Interstitial ordering on the simple cubic lattice, with a hard core, V₃, V₄ and V₅

The infinite simple cubic lattice consists of the integer points (x, y, z), with metric R² = x² + y² + z². Each site has an occupation n = 0 or 1, and H = Σ V nᵢnⱼ, counting each pair once, with couplings labelled by symmetry class. No two particles may form a pair of class 1 or 2. The particles model guest atoms in the large cages of a perovskite framework, ignoring any lower symmetry of the host.

class | R² | example | pairs per site
1 | 1 | (0,0,0) to (1,0,0) | 3
2 | 2 | (0,0,0) to (1,1,0) | 6
3 | 3 | (0,0,0) to (1,1,1) | 4
4 | 4 | (0,0,0) to (2,0,0) | 3
5 | 5 | (0,0,0) to (2,1,0) | 12

Bound the least energy per site E₀ at each filling θ from 0 to close packing, for (V₃, V₄, V₅) = (4, −3, 3), (4, 1, −1), (10, −2, −9), (−10, 9, 7), (3, 1, 2), (12, 7, 6) and (8, 5, −2).

With spatial averages θ = ⟨n⟩ and P = ⟨nᵢnⱼ⟩, the energy per site is E = 4V₃P₃ + 3V₄P₄ + 12V₅P₅. An inequality that holds in every state of a small cluster can be averaged over all the cluster's symmetry images. That makes it a linear constraint on these moments in any configuration, periodic or not. Below, a, b, c, … are the values on a cluster's sites, in order, and brackets give the classes of their pairs. Coexisting domains of two structures attain the chord between their points (θ, E). Kanamori's method proves a chord to be E₀ by writing E minus the chord as a sum of nonnegative terms.

For (4, −3, 3), E = 16P₃ − 9P₄ + 36P₅. A search of periodic cells suggests these structures, with moments (θ, P₃, P₄, P₅):
I: the empty lattice; (0, 0, 0, 0); E = 0
II: particles only at (0,0,0), with periods (2,0,0), (0,2,0), (0,0,2) (8-site cell); (1/8, 0, 1/8, 0); E = −9/8
III: particles only at (0,0,0), with periods (1,1,1), (1,−1,1), (−1,1,1) (4-site cell); (1/4, 1/4, 1/4, 0); E = 7/4

On the tetrahedron a (0,0,0), b (2,0,0), c (0,1,0), d (0,0,1) [ac, ad, cd excluded; ab in class 4; bc, bd in 5], the integer N = a−b+c+d has ⟨N⟩ = 2θ and ⟨N²⟩ = 4θ − 2P₄ − 4P₅, so N(N−1) ≥ 0 gives L₁ = θ − P₄ − 2P₅ ≥ 0.
Chord I–II is exact, as E + 9θ = 9L₁ + 16P₃ + 54P₅ ≥ 0.
On the cube a (0,0,0), b (1,0,0), c (0,1,0), d (1,1,0), e (0,0,1), f (1,0,1), g (0,1,1), k (1,1,1) [ab, ac, ad, ae, af, ag, bc, bd, be, bf, bk, cd, ce, cg, ck, df, dg, dk, ef, eg, ek, fg, fk, gk excluded; ak, bg, cf, de in 3], N = a+b+c+d+e+f+g+k has ⟨N⟩ = 8θ and ⟨N²⟩ = 8θ + 8P₃, so (N−1)(N−2) ≥ 0 gives L₂ = 1 − 8θ + 4P₃ ≥ 0.
Chord II–III is exact, as E − (23θ − 4) = 9L₁ + 4L₂ + 54P₅ ≥ 0.
On (0,0,0), (2,0,0), (1,1,1) [ac, bc in 3; ab in 4], (a+b−c)(a+b−c−1) ≥ 0 gives L₃ = θ − 2P₃ + P₄ ≥ 0.
Also 1/4 − θ = (1/2)L₁ + (1/4)L₂ + (1/2)L₃ + P₅, so III is close-packed.

So at chemical potential μ the ground state has θ = 1/8 for −9 < μ < 23. A linear program at fixed θ also bounds E₀, starting from the range that the one-site moment leaves each term alone (Fréchet's inequalities). The table gives its bound at the θ of II and III as larger clusters are admitted, and the worst gap there, relative to |E| = 7/4 of III.

θ | 1/8 | 1/4 | gap
each term alone (Fréchet) | −9/8 | −9/4 | 229%
plus L on ≤ 3 sites | −9/8 | −9/4 | 229%
plus L on ≤ 4 sites | −9/8 | −9/4 | 229%
plus L on ≤ 8 sites | −9/8 | 7/4 | 0

For (4, 1, −1), E = 16P₃ + 3P₄ − 12P₅. The candidates are:
I: θ = 0, E = 0
IV: particles only at (0,0,0), with periods (2,0,0), (1,2,0), (1,0,2) (8-site cell); (1/8, 0, 1/24, 1/24); E = −3/8
V: particles only where 3x + y + 2z ≡ 0 mod 7 (7-site cell); (1/7, 1/28, 0, 1/28); E = 1/7
III: θ = 1/4, E = 19/4

On a (0,−1,0), b (−1,0,0), c (0,0,0), d (1,0,0), e (0,1,0), f (0,0,2) [ab, ac, ad, bc, be, cd, ce, de excluded; ae, bd, cf in 4; af, bf, df, ef in 5], N = a+b+c+d+e−f has ⟨N⟩ = 4θ and ⟨N²⟩ = 6θ + 2P₄ − 8P₅, so N(N−1) ≥ 0 gives L₄ = θ + P₄ − 4P₅ ≥ 0.
Chord I–IV is exact, as E + 3θ = 3L₄ + 16P₃ ≥ 0.
Chord IV–V is exact, as E − (29θ − 4) = 4L₂ + 3L₄ ≥ 0.
On a (0,0,−1), b (1,0,−1), c (0,−1,0), d (1,−1,0), e (0,0,0), f (2,0,0), g (0,1,0), k (1,1,0), l (0,0,1), m (1,0,1), add these lines, whose means follow the arrows:
  a + c + f + g + l → 5θ
  −(ad + ak + bc + bg + cm + dl + gm + kl) → −8P₃
  al + bm + cg + dk − ef → 3P₄
  −(am + bl + ck + dg) − 2(af + cf + fg + fl) → −12P₅
Over 44 allowed states the least sum is 0, so L₅ = 5θ − 8P₃ + 3P₄ − 12P₅ ≥ 0.
Chord V–III is exact, as E − (43θ − 6) = 6L₂ + L₅ ≥ 0.
So θ = 1/8 for −3 < μ < 29 and θ = 1/7 for 29 < μ < 43. At θ = 1/4 the linear program's bound, with Fréchet's inequalities always kept, drops from 19/4 to −3/4 without L₂. No other single L matters there.

For (10, −2, −9), E = 40P₃ − 6P₄ − 108P₅. The candidates are:
I: θ = 0, E = 0
IV: θ = 1/8, E = −19/4
III: θ = 1/4, E = 17/2

Chord I–IV is exact, as E + 38θ = 22L₁ + 16L₄ + 40P₃ ≥ 0.
On a (0,−1,0), b (−1,0,0), c (0,0,0), d (1,0,0), e (0,1,0), f (1,1,0), g (1,0,1), k (0,1,1), l (1,1,1), m (0,0,2), add:
  3(a + b) + m → 7θ
  −3(ag + bk) → −6P₃
  −cm → −P₄
  −(dm + em) − 3(af + ak + am + bf + bg + bm) → −20P₅
  2fm − (al + bl) → 0, in a further class 6, with R² = 6
Over 40 allowed states the least sum is 0, so L₆ = 7θ − 6P₃ − P₄ − 20P₅ ≥ 0.
Chord IV–III is exact, as E − (106θ − 18) = (2/3)L₁ + 18L₂ + (16/3)L₆ ≥ 0.
So θ = 1/8 for −38 < μ < 106. At θ = 1/4 the linear program's bound drops from 17/2 to −19/2 without L₂. No other single L matters there.

For (−10, 9, 7), E = −40P₃ + 27P₄ + 84P₅. The candidates are:
I: θ = 0, E = 0
VI: particles only at (0,0,0), (1,1,3), with periods (2,2,0), (2,0,2), (0,2,2) (16-site cell); (1/8, 1/16, 0, 0); E = −5/2
III: θ = 1/4, E = −13/4

Chord I–VI is exact, as E + 20θ = 20L₃ + 7P₄ + 84P₅ ≥ 0.
On a (0,0,0), b (1,0,0), c (2,0,0), d (0,1,0), e (1,1,0), f (2,1,0), g (1,2,0), k (0,0,1), l (2,0,1), m (1,1,2), add:
  −(a + b + c + d + e + f + g) → −7θ
  −(km + lm) → −2P₃
  ac + bg + df + em + kl → 5P₄
  af + ag + al + cd + cg + ck + dm + fm + gm → 9P₅
Over 62 allowed states the least sum is −1, so L₇ = 1 − 7θ − 2P₃ + 5P₄ + 9P₅ ≥ 0.
Chord VI–III is exact, as E − (−6θ − 7/4) = (73/4)L₃ + (7/4)L₇ + (273/4)P₅ ≥ 0.
So θ = 1/8 for −20 < μ < −6.

For (3, 1, 2), E = 12P₃ + 3P₄ + 24P₅. The candidates are:
I: θ = 0, E = 0
VII: particles only where 3x + 5y − z ≡ 0 mod 12 (12-site cell); (1/12, 0, 0, 0); E = 0
VIII: particles only at (0,0,0), with periods (2,0,0), (0,2,0), (1,1,2) (8-site cell); (1/8, 0, 1/12, 0); E = 1/4
IX: particles only at (0,0,0), (0,0,2), (1,1,3), with periods (2,2,0), (2,0,2), (0,2,2) (16-site cell); (3/16, 1/8, 1/8, 0); E = 15/8
III: θ = 1/4, E = 15/4

Chord I–VII is exact, as E = 12P₃ + 3P₄ + 24P₅ ≥ 0.
On a (0,0,−1), b (1,0,−1), c (0,−1,0), d (1,−1,0), e (−1,0,0), f (0,0,0), g (1,0,0), k (2,0,0), l (−1,1,0), m (0,1,0), o (1,1,0), p (2,1,0), r (0,0,1), s (1,0,1), add:
  −(a + b + c + d + e + f + g + k + m + o + r + s) → −12θ
  ad + al + ao + bc + bm + bp + cs + dr + lr + ms + or + ps → 12P₃
  ar + bs + cm + do + eg + fk → 6P₄
  ak + as + be + br + ck + cl + co + de + dm + dp + eo + es + km + kr → 14P₅
  ek − lp → 0, in a further class 8′, with R² = 9
Over 135 allowed states the least sum is −1, so L₈ = 1 − 12θ + 12P₃ + 6P₄ + 14P₅ ≥ 0.
Chord VII–VIII is exact, as E − (6θ − 1/2) = (1/2)L₈ + 6P₃ + 17P₅ ≥ 0.
On a (0,−1,−1), b (1,−1,−1), c (0,0,−1), d (1,0,−1), e (0,−1,0), f (1,−1,0), g (−1,0,0), k (0,0,0), l (1,0,0), m (2,0,0), o (0,1,0), p (1,1,0), r (0,0,1), s (1,0,1), t (0,1,1), u (1,1,1), add:
  −(g + m) − 2(a + b + t + u) − 4(c + d + e + f + o + p + r + s) − 6(k + l) → −54θ
  2(al + bk + cf + cp + de + do + es + fr + ku + lt + os + pr) → 24P₃
  2(cr + ds + eo + fp) + gl + km → 10P₄
  2(ao + ar + bp + bs + cs + ct + dr + du + ep + et + fo + fu) + cm + dg + em + fg + gp + gs + mo + mr → 32P₅
Over 138 allowed states the least sum is −6, so L₉ = 3 − 27θ + 12P₃ + 5P₄ + 16P₅ ≥ 0.
On a (1,1,−1), b (0,0,0), c (1,0,0), d (2,0,0), e (0,1,0), f (1,1,0), g (2,1,0), k (0,2,0), l (1,2,0), m (0,0,1), o (1,0,1), p (2,0,1), r (0,1,1), s (1,1,1), t (2,1,1), u (0,2,1), v (1,2,1), w (1,1,2), add:
  −2(a + b + g + l + m + t + v + w) − 3(c + e + o + r) − 4(f + s) → −36θ
  2(bs + cr + eo + fm) + ct + ev + go + gv + lr + lt → 14P₃
  2(as + fw) + cl + eg + ov + rt → 8P₄
  2(ao + ar + at + av + cw + ew + gw + lw) + bg + bl + cv + dl + et + gk + gr + lo + mt + mv + pv + tu → 28P₅
  2(am + bw) − (cu + dr + ep + ko) → 0, in class 6
Over 278 allowed states the least sum is −4, so L₁₀ = 2 − 18θ + 7P₃ + 4P₄ + 14P₅ ≥ 0.
Chord VIII–IX is not proved: E − (26θ − 97/32) = (41/32)L₂ + (1/2)L₉ + (1/8)L₁₀ + (57/4)P₅ ≥ 0 falls 1/32 short, at moments (5/32, 1/16, 3/32, 0) for which no structure was found.
On a (1,0,−1), b (1,−1,0), c (0,0,0), d (1,0,0), e (2,0,0), f (0,1,0), g (1,1,0), k (2,1,0), l (0,0,1), m (1,0,1), o (2,0,1), p (0,1,1), r (1,1,1), add:
  −(a + b + c + d + g + m + p + r) → −8θ
  cr + dp → 2P₃
  am + bg → 2P₄
  al + ao + ar + bf + bk + br − (ef + el) → 4P₅
  ap + bp − (fo + kl) → 0, in class 6
Over 68 allowed states the least sum is −1, so L₁₁ = 1 − 8θ + 2P₃ + 2P₄ + 4P₅ ≥ 0.
Chord IX–III is exact, as E − (30θ − 15/4) = (9/4)L₂ + (3/2)L₁₁ + 18P₅ ≥ 0.
So θ = 1/12 for 0 < μ < 6. This leaves out the structures next to an unproved chord.

For (12, 7, 6), E = 48P₃ + 21P₄ + 72P₅. The candidates are:
I: θ = 0, E = 0
VII: θ = 1/12, E = 0
VIII: θ = 1/8, E = 7/4
X: particles only where 2x + 3y − z ≡ 0 mod 6 (6-site cell); (1/6, 1/12, 1/18, 1/72); E = 37/6
IX: θ = 3/16, E = 69/8
III: θ = 1/4, E = 69/4

Chord I–VII is exact, as E = 48P₃ + 21P₄ + 72P₅ ≥ 0.
Chord VII–VIII is exact, as E − (42θ − 7/2) = (7/2)L₈ + 6P₃ + 23P₅ ≥ 0.
On a (0,0,0), b (1,0,0), c (2,0,0), d (0,1,0), e (1,1,0), f (2,1,0), g (0,2,0), k (1,2,0), l (0,0,1), m (1,0,1), o (2,0,1), p (0,1,1), r (1,1,1), s (2,1,1), t (0,2,1), u (1,2,1), v (0,0,2), w (1,0,2), β (0,1,2), γ (1,1,2), add:
  −2(a + f + k + o + t + w + β) − 4(b + d + e + l + m + p + s + u + γ) − 6r → −56θ
  2(ar + bp + bs + dm + du + el + lγ) + eo + et + fm + fu + kp + ks + mβ + oγ + pw + sw + tγ + uβ → 26P₃
  2(eγ + mu + ps) + bk + bw + df + dβ + lo + lt → 12P₄
  2(bu + bγ + ds + dγ + ls + lu) + af + ak + ao + at + aw + aβ + ck + cw + ew + eβ + fg + fp + fγ + gβ + km + kγ + mt + op + ou + ov + st + sβ + tv + uw → 36P₅
  bt + bβ + do + dw + fl + kl − 2(cp + ev + gm) → 0, in class 6
Over 396 allowed states the least sum is −6, so L₁₂ = 3 − 28θ + 13P₃ + 6P₄ + 18P₅ ≥ 0.
Chord VIII–X is not proved: E − (106θ − 371/32) = (35/32)L₂ + (9/8)L₁₀ + (11/4)L₁₂ + (27/4)P₅ ≥ 0 falls 3/32 short, at moments (5/32, 1/16, 3/32, 0) for which no structure was found.
Chord X–IX is exact, as E − (118θ − 27/2) = 3L₂ + 5L₁₀ + (1/2)L₁₁ ≥ 0.
Chord IX–III is exact, as E − (138θ − 69/4) = (27/4)L₂ + (21/2)L₁₁ + 30P₅ ≥ 0.
So θ = 1/12 for 0 < μ < 42 and θ = 3/16 for 118 < μ < 138. This leaves out the structures next to an unproved chord.

For (8, 5, −2), E = 32P₃ + 15P₄ − 24P₅. The candidates are:
I: θ = 0, E = 0
XI: particles only where 4x − y − 2z ≡ 0 mod 9 (9-site cell); (1/9, 0, 0, 1/36); E = −2/3
IV: θ = 1/8, E = −3/8
V: θ = 1/7, E = 2/7
III: θ = 1/4, E = 47/4

Chord I–XI is exact, as E + 6θ = 6L₄ + 32P₃ + 9P₄ ≥ 0.
On a (0,0,−2), b (0,−1,−1), c (−1,0,−1), d (0,0,−1), e (1,0,−1), f (0,1,−1), g (0,−2,0), k (−1,−1,0), l (0,−1,0), m (1,−1,0), o (−2,0,0), p (−1,0,0), r (0,0,0), s (1,0,0), t (2,0,0), u (−1,1,0), v (0,1,0), w (1,1,0), β (0,2,0), γ (0,−1,1), ζ (−1,0,1), η (0,0,1), κ (1,0,1), ξ (0,1,1), π (0,0,2), add:
  2(a + g + o + t + β + π) − 2(b + c + e + f + k + m + u + w + γ + ζ + κ + ξ) − 4(d + l + p + s + v + η) − 6r → −42θ
  2(bp + bs + cl + cv + dk + dm + du + dw + el + ev + fp + fs + kη + lζ + lκ + mη + pγ + pξ + sγ + sξ + uη + vζ + vκ + wη) → 48P₃
  6(dη + lv + ps) + 2(bf + bγ + ce + cζ + eκ + fξ + km + ku + mw + uw + γξ + ζκ) − 2(ar + gr + or + rt + rβ + rπ) → 30P₄
  −2(al + ap + as + av + dg + do + dt + dβ + gp + gs + gη + lo + lt + lπ + ov + oη + pβ + pπ + sβ + sπ + tv + tη + vπ + βη) → −48P₅
  ag + ao + at + aβ + go + gt + gπ + oβ + oπ + tβ + tπ + βπ − 2(bξ + cκ + eζ + fγ + kw + mu) → 0, in a further class 7, with R² = 8
Over 1,723 allowed states the least sum is −6, so L₁₃ = 1 − 7θ + 8P₃ + 5P₄ − 8P₅ ≥ 0.
Chord XI–IV is exact, as E − (21θ − 3) = 3L₁₃ + 8P₃ ≥ 0.
Chord IV–V is exact, as E − (37θ − 5) = 2L₂ + 3L₁₃ ≥ 0.
On the centred octahedron a (0,0,−1), b (0,−1,0), c (−1,0,0), d (0,0,0), e (1,0,0), f (0,1,0), g (0,0,1) [ab, ac, ad, ae, af, bc, bd, be, bg, cd, cf, cg, de, df, dg, ef, eg, fg excluded; ag, bf, ce in 4], N = a+b+c+d+e+f+g has ⟨N⟩ = 7θ and ⟨N²⟩ = 7θ + 6P₄, so (N−1)(N−2) ≥ 0 gives L₁₄ = 1 − 7θ + 3P₄ ≥ 0.
Chord V–III is exact, as E − (107θ − 15) = 12L₂ + 2L₅ + 3L₁₄ ≥ 0.
So θ = 1/9 for −6 < μ < 21, θ = 1/8 for 21 < μ < 37 and θ = 1/7 for 37 < μ < 107.

The searches whose results were kept took 2 s, with candidate clusters and inequalities already listed.